13 + 6 unequal charges on the sphere S² with the inverse-cube repulsion 1/r³

19 classical particles lie on the unit sphere in ℝ³: 13 of kind A with charge q = 1 and 6 of kind B with charge q = 4. A pair at chord distance r has the energy qq′ times 1/r³. Enclose the lowest total energy E₀.

Bounds are rounded outwards (lower ones down, upper ones up). Unless stated otherwise, gaps come from the printed bounds, and shares of the gap are rounded so that they add up.

With t = x·y = 1 − r²/2, two unit charges have f(t) = 1/(2 − 2t)^(3/2). The zonal polynomials of S² are P₁ = t, P₂ = (3t² − 1)/2, P₃ = (5t³ − 3t)/2, P₄ = (35t⁴ − 30t² + 3)/8, … By the addition theorem, Σ_ij z_i z_j P_k(t_ij) ≥ 0 for any weights z.

First take z = q. Then any h = Σ c_k P_k ≤ f with c₁, c₂, … ≥ 0 gives E₀ ≥ [1369c₀ − 109h(1)]/2, as Σq = 37 and Σq² = 109. That is the Delsarte–Yudin problem for M = 1369/109 ≈ 12.56 equal particles. If their low multipoles vanished, a particle's partners would have Σ t^j = M⟨t^j⟩ − 1, with the uniform average ⟨t^j⟩, that is −1, 3.1865, −1, 1.5119, −1, 0.7942, … The best h of degree m touches f at the nodes t of their Gauss or Radau rule, with weights w, and proves 54.5 Σ w f. The table uses the unrounded t and w.
m | t (w) | f(t) | lower bound
1 | −0.087 (11.56) | 0.3122 | 196
2 | −1 (2.81), 0.207 (8.75) | 0.1250, 0.5007 | 257
3 | −0.636 (5.44), 0.402 (6.12) | 0.1690, 0.7644 | 304.9
4 | −1 (1.09), −0.430 (5.33), 0.465 (5.14) | 0.1250, 0.2066, 0.9025 | 320.0
5 | −0.931 (1.54), −0.384 (5.02), 0.472 (5) | 0.1318, 0.2172, 0.9209 | 321.4

A single h touches f at the same t for all pairs, whatever their charges. Instead give pairs of the kinds a and b their own h_ab = c_ab + Σ G_k[a, b] P_k ≤ f. If the matrices G_k are positive semidefinite, each multipole term T_k = ½ Σ_ij q_i q_j G_k[a_i, a_j] P_k(t_ij) is nonnegative, and E is a constant plus Σ_pairs qq′(f − h_ab) + Σ T_k. A certificate of degree 4, checked in interval arithmetic, is
h_AA = 0.9062 + 1.936 P₁ + 1.922 P₂ + 1.471 P₃ + 0.703 P₄
h_AB = 0.8147 + 1.432 P₁ + 1.206 P₂ + 0.71 P₃ + 0.245 P₄
h_BB = 0.6887 + 1.06 P₁ + 0.757 P₂ + 0.348 P₃ + 0.086 P₄
The G_k pass an exact positivity test, with determinants 0.0015, 0.00052, 0.0078, 0.00043. The constant is qq′c_ab for each pair, less ½q² Σ_k G_k[a, a] for each particle:
E₀ ≥ 78 × 0.9062 + 312 × 0.8147 + 240 × 0.6887 − 6.5 × 6.032 − 48 × 2.251 = 342.902.

Semidefinite programs give the best certificates. The middle columns are the dual optimum's nearest shell with at least 0.05 partners, as t (partners), and are uncertified.
degree | A around A | A around B | B around B | lower bound | seconds
1 | 0.019 (12) | −0.062 (13) | −0.15 (5) | 197 | 0.05
2 | 0.351 (8.14) | 0.24 (10.48) | 0.11 (3.6) | 262 | 0.07
4 | 0.677 (4.78) | 0.522 (5.5) | 0.307 (2.57) | 343.2 | 0.1
5 | 0.737 (3.31) | 0.561 (5.34) | 0.295 (2.37) | 357.39 | 0.1
7 | 0.749 (2.34) | 0.589 (5.62) | 0.331 (1.41) | 363.40 | 0.2
12 | 0.74 (2.23) | 0.599 (5.62) | 0.366 (0.94) | 364.61 | 0.5
20 | 0.741 (2.22) | 0.599 (5.62) | 0.365 (0.94) | 364.61 | 0.9

The best of 800 numerical descents (point group Cs) has its nearest pairs in these ranges (up to four in a row).
pairs | t (partners) | energy of all such pairs
A around A | 0.78 to 0.67 (2.62), 0.24 to 0.15 (2), 0.07 to 0.04 (1.08), −0.08 to −0.1 (0.46) | 60.79
A around B | 0.65 to 0.55 (5), 0.47 (0.17), 0.11 to 0.05 (1.33), −0.05 to −0.13 (1.5) | 218.68
B around B | 0.45 to 0.42 (1), −0.07 (0.67), −0.14 to −0.22 (2.33), −0.87 to −0.91 (1) | 87.42
So 364.61 ≤ E₀ ≤ 366.89. Relative to the upper bound, the gap is 12% with a single h of degree 5, and with matrices 46% at degree 1, 29% at 2, 6.5% at 4, 2.6% at 5, 0.95% at 7, 0.62% at 12 and 0.62% at 20.

From unrounded values, the last gap comes from f − h on AB pairs (27%), f − h on AA pairs (11%), f − h on BB pairs (10%), T₁ (9%) and other terms, each no larger (43% in all). In the degree-20 certificate, the top eigenvectors of G₁, G₂, …, times the charges, weight a B 2.64, 2.2, 1.71, 1.16, 0.56, −0.17, −0.92, −2.07 times as much as an A, against the charge ratio 4.